Weighted cluster bounds for the t–J–V model on the kagome lattice at n = 1/3

Spin-½ electrons move on an infinite two-dimensional lattice with sites A, B and C in each cell, and the operators c are projected so that no site is doubly occupied. Each cell's bonds, with the far end's cell offset in brackets, are A–B, A–C, B–C, B–A(1,0), C–A(0,1), B–C(1,−1). Each site has four bonds.

  H = Σ_bonds [−t T_ij + V n_i n_j + J(S_i·S_j − (1/4) n_i n_j)],

with T_ij = Σ_σ (c†_iσ c_jσ + h.c.), n_i = n_i↑ + n_i↓ and S_i the spin at i. Here t = 1, V = 3 and J = 0.3. There are n = 1/3 electrons per site, or 1 per cell, and e is the ground-state energy per site. How well do clusters of 2 to 10 sites bound e from below?

Bounds are rounded outwards (lower ones down, upper ones up). Unless stated otherwise, gaps and percentages come from the printed numbers.

Single bonds. First write H as a sum of two-site operators h.
  6 per cell: h = −T_12 + 0.3 S_1·S_2 + 2.925 n_1 n_2. With N = 0 to 2 electrons the lowest levels are 0, −1 and 2.7.
A bond holds N = 2/3 on average, and the cheapest mixture has N = 0 and 1, with weights 1/3 and 2/3, so e ≥ 2 × [1/3 × (0) + 2/3 × (−1)] ≥ −1.3334.

Upper bounds come from trial states. Uncorrelated sites, filled at random, have energy 0.65. A Fermi sea with one fixed spin direction on each site (a net spin of 0.17 per site) gives e ≤ −0.4676. Separate strips holding 8/9 of the bonds, in matrix-product states of bond dimension 120, give e ≤ −0.4847. A gap is the distance from a lower bound to −0.4847, relative to the energy 0.65 + 0.4847 = 1.1347 gained over the uncorrelated sites.

Anderson's clusters. Averaging a ground state over the lattice's symmetries keeps its energy and gives equivalent terms equal means. All sites are equivalent. So if a cluster operator h has the same total coefficient, for each type of term, as one cell of H − μ Σ n_i, then 3e − μ = ⟨h⟩, which is at least the lowest level λ of h over all sectors of particle number and Sᶻ. Each bound has its own best μ, and a cluster's means refer to a mixture of the lowest states of h with the right density. The table gives the lower bound on e when each total is shared equally, and when the shares are optimized. Sites are named by position, so B10 is site B of cell (1,0).
row | sites | shape | bonds | largest sector | equal weights | optimized | gap | seconds
(a) | A00 B00 C00 | triangle | 3 | 6 | −1.3334 | −1.3334 | 75% | <0.1
(b) | A00 B00 C00 A01 | triangle, one dangling site | 4 | 12 | −1.0195 | −0.8971 | 36% | <0.1
(c) | A01 B01 C01 C10 A11 | two triangles | 6 | 30 | −0.9368 | −0.7870 | 27% | <0.1
(d) | A01 B01 C01 A02 C10 A11 | two triangles, one dangling site | 7 | 90 | −0.9644 | −0.7870 | 27% | 0.2
(e) | A01 B01 C01 A10 B10 C10 A11 | three triangles | 9 | 210 | −0.8929 | −0.7298 | 22% | 0.2
(f) | A01 B01 C01 A02 B02 C10 A11 C11 | two triangles, 6-ring | 10 | 560 | −0.8512 | −0.7355 | 22% | 0.7
(g) | A01 B01 C01 A02 C10 A11 B11 C11 | three triangles, one dangling site | 10 | 560 | −0.8643 | −0.7160 | 20% | 2
(h) | A01 B01 C01 A02 B02 C10 A11 B11 C11 | three triangles, 6-ring | 12 | 1680 | −0.8304 | −0.6956 | 19% | 2
(i) | A01 B01 C01 A10 B10 C10 A11 B11 C11 | four triangles | 12 | 1680 | −0.9587 | −0.6773 | 17% | 1
(j) | A01 B01 C01 A02 B02 C10 A11 B11 C11 A12 | four triangles, 6-ring | 14 | 4200 | −0.7768 | −0.6749 | 17% | 7
With equal weights (d) and (i) each lose to some smaller cluster. Optimized, (e) with 7 sites beats every equal-weight row.

Number the sites as listed, from 1. Row (b) has bonds 12 13 23 34. Its optimized weights, at μ = 1.95, round to
  h = −6 T_34 + 0.01(S_1·S_3 + S_2·S_3)/2 + 1.79 S_3·S_4 + 4.64 n_1 n_2 + 19.64(n_1 n_3 + n_2 n_3)/2 − 6.73 n_3 n_4 − 9.28(n_1 + n_2)/2 − 0.38 n_3 + 3.81 n_4.
With 0, 1, 2, … electrons the lowest levels are about 0.00, −4.640, −4.644, −2.89, 10.36. The proved minimum gives e ≥ [−4.6437 + 1.95]/3 = −0.8979. A separate certificate, not shown, has less rounded coefficients, and its own minimum over all particle numbers gives −0.8971.

Row (c) has bonds 12 13 23 24 25 45. Its optimized weights, at μ = 1.16, round to
  h = −7.09(T_12 + T_23 + T_24 + T_25)/4 + 1.09(T_13 + T_45)/2 + 1.8(S_1·S_2 + S_2·S_3 + S_2·S_4 + S_2·S_5)/4 + 13.41(n_1 n_2 + n_2 n_3 + n_2 n_4 + n_2 n_5)/4 + 4.14(n_1 n_3 + n_4 n_5)/2 − 4.09(n_1 + n_3 + n_4 + n_5)/4 + 0.61 n_2.
The levels are about 0.00, −3.520, −3.521, −3.20, −1.21, 13.39. The proved minimum gives e ≥ [−3.5213 + 1.16]/3 = −0.7871. A separate certificate with less rounded coefficients gives −0.7870.

Row (i) has bonds 12 13 23 26 27 45 46 56 67 78 79 89. In its certificate, at μ = 1.47, h is the sum over rows of the coefficient times the average of the operators.
operators | equal share | mean at equal shares (uncertified) | optimized coefficient, rounded
T_ij, total −6:
  T_12, T_23, T_46, T_56, T_78, T_79 | 1/2 | 0.56 | −3.54
  T_13, T_45, T_89 | 1/4 | 0.76 | 0.49
  T_26, T_27, T_67 | 1/4 | 0.16 | −2.95
S_i·S_j, total 1.8:
  S_1·S_2, S_2·S_3, S_4·S_6, S_5·S_6, S_7·S_8, S_7·S_9 | 1/2 | −0.002 | 2.77
  S_1·S_3, S_4·S_5, S_8·S_9 | 1/4 | −0.0003 | −0.04
  S_2·S_6, S_2·S_7, S_6·S_7 | 1/4 | −0.01 | −0.93
n_i n_j, total 17.55:
  n_1 n_2, n_2 n_3, n_4 n_6, n_5 n_6, n_7 n_8, n_7 n_9 | 1/2 | 0.01 | 8.72
  n_1 n_3, n_4 n_5, n_8 n_9 | 1/4 | 0.0004 | 0.54
  n_2 n_6, n_2 n_7, n_6 n_7 | 1/4 | 0.03 | 8.29
n_i, total −4.41:
  n_1, n_3, n_4, n_5, n_8, n_9 | 2/3 | 0.38 | −1.81
  n_2, n_6, n_7 | 1/3 | 0.24 | −2.6
The levels are about 0.00, −3.07, −3.494, −3.503, −3.466, −3.36, −3.10, −1.85, 3.29, 11.67. The proved minimum gives e ≥ [−3.5030 + 1.47]/3 ≥ −0.6777. A separate certificate with less rounded coefficients gives −0.6773. Equal weights let ⟨T_13⟩ exceed ⟨T_26⟩ by 0.60, and the optimum brings both to about 0.46.

Reweighting (i) gains 0.2814, or 59% of its gap at equal weights. By the unrounded bounds of separate runs, reweighting only T_ij gives 84% of that gain, only n_i n_j gives 14%, only n_i gives 13% and only S_i·S_j gives 1%. Reweighting all but T_ij gives 66%, all but n_i n_j gives 91%, all but n_i gives over 99% and all but S_i·S_j gives over 99%.

The gap 0.1926 of (i) splits among the terms of H by the difference of their uncertified means:
term | coefficient per site | mean in the bound | in the best trial state | part of the gap
T_ij | −2 | 0.4590 | 0.3796 | 0.159
S_i·S_j | 0.6 | −0.0162 | −0.0053 | 0.007
n_i n_j | 5.85 | 0.0428 | 0.0475 | 0.027

Result: −0.6749 ≤ e ≤ −0.4847, a gap of 17%. The lower bound comes from row (j), by a separate certificate that is not shown. The best mean-field energy found, −0.4676, is too high by 0.0171 to 0.2073.